The three lowest ³D levels of C⁴⁺, with all forces screened at κ = 0.06

Two electrons move in continuous space around a fixed nucleus of charge 6. In atomic units,
H = p₁²/2 + p₂²/2 − 6exp(−0.06r₁)/r₁ − 6exp(−0.06r₂)/r₂ + exp(−0.06r₁₂)/r₁₂.
The ³D sector has L = 2, even parity and antisymmetry in the positions of 1 and 2. Its continuum starts at E∞, the screened 1s energy of C⁵⁺. Enclose its lowest levels E₁ ≤ E₂ ≤ E₃, relative to the binding energies Bₖ = E∞ − Eₖ, taking the bound on E₄ from a homotopy.

Bounds and the final ranges are rounded outwards (lower ends down, upper ends up), but Ritz values along the path to the nearest. Gaps, shortfalls and margins come from the printed numbers, unless stated otherwise.

The start. Dropping exp(−0.06r₁₂)/r₁₂ leaves H(0), two electrons in −6exp(−0.06r)/r. Counting nodes in interval arithmetic gives −17.6426822430 ≤ E∞ ≤ −17.6426822428. Every other orbital lies above −4.2, and twice that exceeds E∞, so below E∞ one electron stays in 1s. Screening raises a level by between 0 and 0.36:
orbital | Coulomb | screened ≥ | Coulomb + 0.36
3d | −2.00000 | −1.65822 | −1.64000
4d | −1.12500 | −0.80021 | −0.76500
5d | −0.72000 | −0.41559 | −0.36000
6d | −0.50000 | −0.21859 | −0.14000
7d | −0.36735 | −0.11089 | −0.00735
8d | −0.28125 | −0.05103 | 0.07875
9d | −0.22222 | −0.01901 | 0.13778
Adding E∞, the lowest ³D levels of H(0) are at least −19.3010 (1s3d), −18.4429 (1s4d), −18.0583 (1s5d), −17.8613 (1s6d), −17.7536 (1s7d), −17.6938 (1s8d) and −17.6617 (1s9d).

The homotopy. H(t) = H(0) + t exp(−0.06r₁₂)/r₁₂ increases with t, so a lower bound on a level holds for all later t. Each step picks a t at which level j is still under the known bound ρ on level j + 1, and bounds level j by Temple's inequality, Eⱼ ≥ ⟨H⟩ − σ²/(ρ − ⟨H⟩), for a function of 147 terms with variance σ². It starts from H(0)'s level 6, and rounds each bound down:
t | known | ⟨H(t)⟩ | σ² | new
1 | E₆ ≥ −17.6938 | −17.69817 | 3.36e-6 | E₅ ≥ −17.699
1 | E₅ ≥ −17.699 | −17.76629 | 3.31e-5 | E₄ ≥ −17.7668
So the index falls from 6 to 4, and that level's Ritz value at t = 1 is −17.7667.

The lowest Ritz values along the path, in the homotopy's space of 147 terms:
t | E₁ | E₂ | E₃ | E₄ | E₅
0 | −19.3009 | −18.4429 | −18.0583 | −17.8613 | −17.7536
0.25 | −19.1531 | −18.3662 | −18.0144 | −17.8351 | −17.7379
0.5 | −19.0122 | −18.2934 | −17.9730 | −17.8106 | −17.7234
0.75 | −18.8780 | −18.2244 | −17.9340 | −17.7878 | −17.7102
1 | −18.7508 | −18.1593 | −17.8975 | −17.7667 | −17.6982

Temple and Lehmann. Take the bound on E₄ as ρ = −17.7668. No level lies between E₃ and ρ, so (H − E₃)(H + 17.7668) ≥ 0. Any ψ with ⟨H⟩ < −17.7668 and variance σ² then gives E₃ ≥ ⟨H⟩ − σ²/(−17.7668 − ⟨H⟩). Temple's bound uses the third Rayleigh–Ritz function, and Lehmann's the function that maximizes the right-hand side, among
ψ = [w₂²P(Ω) + w₁w₂P(Ω − 2) + w₁²P(Ω − 4)] exp(−6r₁ − 0.77r₂) + [w₂²P(Ω − 2) + w₁w₂P(Ω − 3)] exp(−6r₁ − 6r₂) − (1 ↔ 2),
where wⱼ = xⱼ + iyⱼ, and each P(n) is any polynomial of degree n in r₁, r₂, r₁₂ (absent for n < 0). The table gives the Ritz upper bound, that function's variance, the two lower bounds, and the gap from Lehmann to Ritz.
Ω | terms | Ritz | σ² | Temple | Lehmann | gap/B₃ | seconds
1 | 4 | −0.24 | 109 | – | – | – | 0.08
2 | 12 | −17.865 | 0.0122 | −17.99 | −17.912 | 0.18 | 0.3
3 | 28 | −17.889 | 0.0176 | −18.04 | −17.902 | 0.051 | 0.5
4 | 57 | −17.8964 | 0.00646 | −17.947 | −17.8980 | 0.0063 | 2
5 | 103 | −17.89743 | 8.86e-4 | −17.9043 | −17.89786 | 0.0017 | 4
6 | 171 | −17.897514 | 7.82e-5 | −17.89812 | −17.897587 | 2.9e-4 | 7
Up to Ω = 1 the Ritz value exceeds −17.7668, so no lower bound is given. Interval arithmetic certifies −17.897587 ≤ E₃ ≤ −17.897514, and the upper bound gives the scale B₃ ≈ 0.2548.

A certificate of 10 terms:
ψ = (1 − 0.97r₂ + 0.27r₂² + 0.000092r₂r₁₂ + 0.00004r₁r₁₂ − 0.022r₂³ − 0.0000084r₂r₁₂² − 0.0000077r₁r₁₂²) w₂² exp(−6r₁ − 0.77r₂) + (−1.1r₂ + 0.63r₁₂) w₂² exp(−6r₁ − 6r₂) − (1 ↔ 2)
has ⟨H⟩ ≈ −17.80270 and σ² ≈ 0.00356. Subtracting 0.00356/0.0359 gives E₃ ≥ −17.9019, which is 0.017 B₃ short of the upper bound. Refitting without each term in turn, with unrounded coefficients, multiplies the shortfall by 1.7, 2.0, 2.5, 1.0, 1.0, 3.3, 1.0, 1.0, 1.1, 1.1.

What mattered for E₃. With the space at Ω = 5 restricted in one way at a time, the unrounded bounds lie this far from the unrounded Ritz value at Ω = 6, in units of B₃:
restriction | terms | Ritz above | Lehmann below
full space | 103 | 3.3e-4 | 0.0013
without exp(−6r₁ − 6r₂) | 80 | 0.0011 | 0.0023
no r₁₂ in P | 46 | 5.0e-4 | 0.0016
even powers of r₁₂ in P | 65 | 3.7e-4 | 0.0014
P linear in r₁₂ | 75 | 3.3e-4 | 0.0014
P quadratic in r₁₂ | 91 | 3.3e-4 | 0.0014
only the factor w₂² | 76 | 3.3e-4 | 0.0014

Level 2. The lower bound on E₃, rounded down, now serves as ρ = −17.898, with
ψ = [w₂²P(Ω) + w₁w₂P(Ω − 2) + w₁²P(Ω − 4)] exp(−6r₁ − 1.6r₂) + [w₂²P(Ω − 2) + w₁w₂P(Ω − 3)] exp(−6r₁ − 6r₂) − (1 ↔ 2).
Ω | terms | Ritz | σ² | Temple | Lehmann | gap/B₂ | seconds
1 | 4 | −18.022 | 0.169 | −19.4 | −18.76 | 1.4 | 0.07
2 | 12 | −18.145 | 0.0378 | −18.30 | −18.187 | 0.081 | 0.3
3 | 28 | −18.1580 | 0.00658 | −18.184 | −18.1617 | 0.0072 | 0.6
4 | 57 | −18.15919 | 5.98e-4 | −18.1615 | −18.15951 | 6.2e-4 | 1
5 | 103 | −18.159260 | 4.38e-5 | −18.15943 | −18.159285 | 4.8e-5 | 3
6 | 171 | −18.1592631 | 2.20e-6 | −18.1592716 | −18.1592650 | 3.7e-6 | 7
At Ω = 2, by the unrounded values, Lehmann gives up about 0.0059 in ⟨H⟩ to cut σ² from 0.0378 to 0.0114. So −18.1592650 ≤ E₂ ≤ −18.1592631, and the upper bound gives the scale B₂ ≈ 0.5166.

A certificate of 9 terms:
ψ = (1 − 0.13r₂ + 0.0033r₁₂ − 0.09r₁r₂ + 0.09r₁r₁₂ − 0.05r₂³ + 0.017r₁r₂² − 0.017r₁r₁₂²) w₂² exp(−6r₁ − 1.6r₂) + (0.46r₁₂) w₂² exp(−6r₁ − 6r₂) − (1 ↔ 2)
has ⟨H⟩ ≈ −18.15565 and σ² ≈ 0.00242. Subtracting 0.00242/0.25765 gives E₂ ≥ −18.1651, which is 0.011 B₂ short of the upper bound. Refitted without each term in turn, the shortfall grows by factors of 26, 2.2, 1.1, 1.8, 1.9, 100, 1.7, 1.7, 1.6.

Uncertified moments of three trial functions for E₂, where a cusp is the mean logarithmic slope of ψ at contact:
function | Ritz, Ω = 2 | Lehmann, Ω = 2 | Ritz, Ω = 6
⟨r₁⟩ = ⟨r₂⟩ | 2.034 | 1.943 | 2.267
⟨r₁₂⟩ | 3.829 | 3.646 | 4.294
⟨1/r₁₂⟩ | 0.3397 | 0.3689 | 0.3058
cusp in r₁ (Kato's value: −6) | −6.000 | −6.000 | −6.000

Level 1. The lower bound on E₂, rounded down, now serves as ρ = −18.16, with
ψ = [w₂²P(Ω) + w₁w₂P(Ω − 2) + w₁²P(Ω − 4)] exp(−6r₁ − 2.2r₂) + [w₂²P(Ω − 2) + w₁w₂P(Ω − 3)] exp(−6r₁ − 6r₂) − (1 ↔ 2).
Ω | terms | Ritz | σ² | Temple | Lehmann | gap/B₁ | seconds
0 | 1 | −18.60 | 0.288 | −19.26 | −19.26 | 0.60 | 0.03
1 | 4 | −18.737 | 0.0424 | −18.811 | −18.774 | 0.033 | 0.06
2 | 12 | −18.7500 | 0.00619 | −18.761 | −18.7529 | 0.0026 | 0.2
3 | 28 | −18.75077 | 4.70e-4 | −18.75157 | −18.75110 | 3.0e-4 | 0.4
4 | 57 | −18.750802 | 3.956e-5 | −18.750869 | −18.750842 | 3.6e-5 | 0.9
5 | 103 | −18.75080299 | 4.17e-6 | −18.7508101 | −18.7508079 | 4.4e-6 | 2
6 | 171 | −18.750803036 | 4.30e-7 | −18.75080377 | −18.75080360 | 5.1e-7 | 5
So −18.75080360 ≤ E₁ ≤ −18.750803036, and the upper bound gives the scale B₁ ≈ 1.108.

A certificate of 8 terms:
ψ = (1 + 0.7r₂ + 0.097r₁₂ − 0.1r₁r₂ + 0.1r₁r₁₂ − 0.02r₁₂² + 0.086r₂³) w₂² exp(−6r₁ − 2.2r₂) + (0.17) w₂² exp(−6r₁ − 6r₂) − (1 ↔ 2)
has ⟨H⟩ ≈ −18.75070 and σ² ≈ 0.00106. Subtracting 0.00106/0.5907 gives E₁ ≥ −18.7525, which is 0.0015 B₁ short of the upper bound. Refitted without each term in turn, the shortfall grows by factors of 42, 15, 3.2, 2.3, 2.3, 2.1, 7.0, 1.3.

Where the slack in E₁ is. By quadrature, each range of the larger distance holds these shares of the Ritz function's probability and variance:
max(r₁, r₂) | probability at Ω = 5 | σ² at Ω = 2 | σ² at Ω = 5
below 0.08 | < 0.1% | 0.1% | 0.1%
0.08 to 0.4 | < 0.1% | 42.6% | 14.1%
0.4 to 2 | 49.4% | 42.6% | 76.8%
2 to 5 | 50.3% | 13.4% | 7.9%
above 5 | 0.3% | 1.3% | 1.1%

What the starting level buys:
start at t = 0 | steps in t | E₄ ≥ | margin over E₃'s upper bound, in B₃
E₄ ≥ −17.8613 | none | −17.8613 | 0.14
E₅ ≥ −17.7536 | 1 | −17.7672 | 0.51
E₆ ≥ −17.6938 | 1, 1 | −17.7668 | 0.51
E₇ ≥ −17.6617 | 0.995, 1, 1 | −17.7668 | 0.51

What follows. One unit of energy is about 27.211 eV, and the approximate values come from the lower ends. The last 2 columns show how far each lower bound falls short of the best upper one, divided by that level's scale.
k | Bₖ | ≈ Bₖ in eV | H(0) | Lehmann
1 | 1.108120793 to 1.108121358 | 30.2 | 0.50 | 5.1e-7
2 | 0.5165808 to 0.5165828 | 14.1 | 0.55 | 3.7e-6
3 | 0.254831 to 0.254905 | 6.93 | 0.63 | 2.9e-4
The fourth ³D level is bound by at most 0.13.